Quantum bond vibrations in a C₁₆H₁₂²⁻ skeleton with one five-membered ring and two six-membered rings

In a Su–Schrieffer–Heeger model without Coulomb terms, 18 π electrons in all, each of spin ½, move on 16 carbon atoms, bonded along 1–2–3–4–5–6–7–8–9–10–11–2, 3–8, 7–12–13–14–15–16–12. The one-electron matrix h has −t on each of the 18 bonds, and each t is the coordinate of its own untruncated oscillator, with the potential (t − 1)²/κ and the quantum ω. In units of an unstrained bond's hopping, κ = 1 and ω = 0.05. Enclose the ground energy E, counted from the free oscillators' zero-point energy.

Bounds are rounded outwards (lower ones down, upper ones up), and both terms of a bond's energy are rounded so as to lower it. The tables' gaps come from the printed numbers.

At t = 1, det(x + h) = (x − 1)²(x + 1)(x² + x − 1)(x¹¹ − 15x⁹ − x⁸ + 81x⁷ + 11x⁶ − 191x⁵ − 37x⁴ + 183x³ + 39x² − 42x − 1). The occupied Hückel levels are −2.442, −2.100, −1.671, −1.431, −1.000, −1.000, −0.618, −0.450, 0.023, which give −21.378. A Lewis structure that doubles 1–2, 3–4, 5–6, 7–12, 8–9, 10–11, 13–14, at t = 2, gives E ≤ −7·3 = −21.

At any geometry the electrons' energy is at least −tr|X| + 2μ, with X = h − μ, and tr|X| ≤ tr(A + XA⁻¹X)/2 for every matrix A > 0. That is quadratic in the t's, so H lies above a set of softened harmonic oscillators. For μ = 0 and a diagonal A, each atom adds −A/2. A bond gains −ct², with c the mean of 1/A on its two atoms, and its ground energy is −c/(1 − κc) + (ω/2)(√(1 − κc) − 1).
A = 2.5, as in McClelland's bound, gives E ≥ −16·1.25 − 18(0.6667 + 0.0057) = −32.1032. Better, take A = 1.8 on the one atom with one bond, 2.4 on the ten atoms with two bonds and 2.8 on the five atoms with three bonds:
one bond of type 1–3: c = 115/252, 1 − κc = 137/252, energy −0.8395 − 0.0066
seven bonds of type 2–2: c = 5/12, 1 − κc = 7/12, energy −0.7143 − 0.006
six bonds of type 2–3: c = 65/168, 1 − κc = 103/168, energy −0.6311 − 0.0055
four bonds of type 3–3: c = 5/14, 1 − κc = 9/14, energy −0.5556 − 0.005
So E ≥ −(1·1.8 + 10·2.4 + 5·2.8)/2 − 1·0.8461 − 7·0.7203 − 6·0.6366 − 4·0.5606 = −31.8502.

From above, relaxing the bonds to t = 1 + κp, with p the bond order, moves the levels to −3.80, −3.35, −2.75, −2.28, −1.62, −1.61, −1.04, −0.78, 0.03, at an elastic cost of 6.533. From the unrounded levels, that determinant gives E ≤ −27.880, and mixing in states with one phonon and one electron–hole pair gives E ≤ −27.918 (40 ms). The unrounded levels' HOMO–LUMO gap goes from 0.750 to 1.315. The tables give upper minus lower bound relative to the upper bound's gain over Hückel, here 6.540. The choice A = |X|, with μ at the Fermi level, makes the inequality exact at one geometry. At the relaxed one its diagonal is 1.57, 2.57, 2.42, 2.16, 2.20, 2.17, 2.40, 2.48, 2.07, 2.25, 2.05, 2.51, 2.21, 2.26, 2.26, 2.21. The first two rows are worked above, and each later bound is a separate certificate with a full matrix A.
A | E ≥ | gap
a number | −32.1032 | 64%
by number of bonds | −31.8502 | 60%
|X| with every t ≈ 1.59 | −28.648 | 11%
|X| at the relaxed geometry | −28.050 | 2.0%
optimized (0.1 s) | −28.046 | 2.0%

At the relaxed geometry the comparison potential touches the true one and is convex, so for classical nuclei that geometry is the global minimum (to 10⁻⁶ in energy). The optimized A leaves frequencies of 0.35 to 0.79 times ω. Against the determinant it loses 0.166, 1.4% of that in the potential's minimum and 98.6% in zero-point energy, while the phonon admixture gains 0.038. Uncertified:
bonds | Hückel p | relaxed t | mean t in the lower bound
1–2 | 0.68 | 1.75 | 1.74
2–3 | 0.43 | 1.38 | 1.38
2–11 | 0.53 | 1.49 | 1.49
3–4 | 0.60 | 1.60 | 1.60
3–8 | 0.54 | 1.56 | 1.55
4–5 | 0.68 | 1.70 | 1.69
5–6 | 0.63 | 1.61 | 1.61
6–7 | 0.65 | 1.69 | 1.68
7–8 | 0.51 | 1.51 | 1.50
7–12 | 0.39 | 1.33 | 1.34
8–9 | 0.55 | 1.54 | 1.54
9–10 | 0.67 | 1.65 | 1.65
10–11 | 0.67 | 1.69 | 1.69
12–13, 12–16 | 0.59 | 1.60 | 1.60
13–14, 15–16 | 0.66 | 1.67 | 1.66
14–15 | 0.63 | 1.63 | 1.62

one change | range of relaxed t | E ≥, relaxed A | E ≥, optimized A | E ≤ | gap
ω = 0.03 | as above | −27.982 | −27.981 | −27.903 | 1.2%
ω = 0.3 | as above | −28.894 | −28.821 | −28.084 | 11%
ω = 0.5 | as above | −29.569 | −29.398 | −28.195 | 18%
ω = 1 | as above | −31.257 | −30.739 | −28.416 | 33%
κ = 0.1 | 1.04 to 1.07 | −22.047 | −22.047 | −22.031 | 2.5%
κ = 0.2 | 1.08 to 1.14 | −22.715 | −22.715 | −22.684 | 2.4%
κ = 0.3 | 1.11 to 1.21 | −23.382 | −23.382 | −23.337 | 2.3%
κ = 1.2 | 1.39 to 1.92 | −29.387 | −29.381 | −29.230 | 1.9%
κ = 1.5 | 1.46 to 2.17 | unstable | −31.392 | −31.202 | 1.9%